The hyperfine ground state of an organic radical with 23 nuclei

A spin 1/2, S₁, has H = Σ A S₁·I (model values, MHz) with 2 × ²H (I = 1, A = 4), 4 × ¹H (I = 1/2, A = 1), 1 × ¹⁹F (I = 1/2, A = −5), 6 × ¹H (I = 1/2, A = −10), 9 × ¹H (I = 1/2, A = −15) and 1 × ¹³C (I = 1/2, A = −20). Bound the lowest energy E₀.

Bounds are rounded outwards (lower ones down, upper ones up), term by term in the sums for δ. Errors come from the printed bounds.

E₀ is at least the sum of the minima of H's parts, and for spins a ≤ b a dot product lies between −a(b+1) and ab. Nucleus by nucleus, E₀ ≥ −2×4×(1/2)×(1 + 1) − 4×1×(1/2)×(1/2 + 1) − 5×(1/2)×(1/2) − 6×10×(1/2)×(1/2) − 9×15×(1/2)×(1/2) − 20×(1/2)×(1/2) = −66.

Call the groups' total spins S₂ to S₇. A star of bonds has no sign problem, so by Perron–Frobenius the ground state has each at its largest size, K = 2×1 = 2 for S₂, 4×1/2 = 2 for S₃, 1/2 for S₄, 6×1/2 = 3 for S₅, 9×1/2 = 9/2 for S₆ and 1/2 for S₇. Lieb–Mattis gives its total spin, S = |2 + 2 − 1/2 − 3 − 9/2 − 1/2 − 1/2| = 5. The collinear state gives E₀ ≤ −(1/2)×(4×2 + 1×2 + 5×1/2 + 10×3 + 15×9/2 + 20×1/2) = −60, and group by group E₀ ≥ −4×(1/2)×(2 + 1) − 1×(1/2)×(2 + 1) − 5×(1/2)×(1/2) − 10×(1/2)×3 − 15×(1/2)×(9/2) − 20×(1/2)×(1/2) = −62.5.

Slice the couplings into nested layers, each with one coupling to a sum of spins S(…):
  3 S₁·S₂ ≥ −3×(1/2)×(2 + 1) = −4.5
  S₁·S(2,3) ≥ −1×(1/2)×(4 + 1) = −2.5
  −5 S₁·S₄ ≥ −5×(1/2)×(1/2) = −1.25
  −10 S₁·S₅ ≥ −10×(1/2)×3 = −15
  −15 S₁·S₆ ≥ −15×(1/2)×(9/2) = −33.75
  −20 S₁·S₇ ≥ −20×(1/2)×(1/2) = −5
So E₀ ≥ −62.

The negative couplings give at least −55, and the positive ones can be treated better. For spin 1/2 and A > 0 the ground state has every group up and the central spin down, mixed with single flip-flops. Its energy is −ΣAK/2 − δ, where the secular equation reads δ = Σ A²K/(2ΣAK + 2δ − A). Here 2ΣAK = 20 and A²K = 4²×2 = 32, 1²×2 = 2. The right side falls with δ, so upper and lower bounds alternate, starting from half the largest A:
  δ ≤ 2 gives δ ≥ 32/20 + 2/23 ≥ 1.6 + 0.086 = 1.686
  δ ≥ 1.686 gives δ ≤ 32/19.372 + 2/22.372 ≤ 1.652 + 0.09 = 1.742
  δ ≤ 1.742 gives δ ≥ 32/19.484 + 2/22.484 ≥ 1.6423 + 0.0889 = 1.7312
  δ ≥ 1.7312 gives δ ≤ 32/19.4624 + 2/22.4624 ≤ 1.6442 + 0.0891 = 1.7333
So E₀ ≥ −55 − (20/4 + 1.7333) = −61.7333.

From above, couple spins of sizes a and b to c (a ⊗ b → c), step by step. In a coupled state Sᵢ acts as gᵢS(X) (projection theorem), with g = 1 at first. Joining X to Y adds the energy G times the product S(X)·S(Y), where G = Σ A gᵢgⱼ over the bonds between them:
  Align S(1,4,5,6,7) to 9: g = 1/18 for spin 1/2, 1/3 for spin 3 and 1/2 for spin 9/2, inner bonds −5×0.25 − 10×1.5 − 15×2.25 − 20×0.25 = −55.
  Align S(2,3) to 4: g = 1/2.
  S(1,4,5,6,7) with S(2,3), 9 ⊗ 4 → 5: product (30 − 90 − 20)/2 = −40, G = 4×(1/18)×(1/2) + 1×(1/18)×(1/2) = 5/36, energy −50/9.
So E₀ ≤ −55 − 50/9 = −545/9, with S = 5.

Diagonalizing 700 states certifies −60.6584 ≤ E₀ ≤ −60.6583 MHz. Measured from the upper end, and relative to the 0.6583 that it gains below the collinear state, the errors are 811% for nuclei, 280% for groups, 204% for layers, 163% for δ and 16% for the coupled state. At total Sᶻ = 5, ⟨Sᶻ⟩ ≈ 0.454 for S₁, −1.664 for S₂, −1.666 for S₃, 0.471 for S₄, 2.789 for S₅, 4.156 for S₆ and 0.460 for S₇.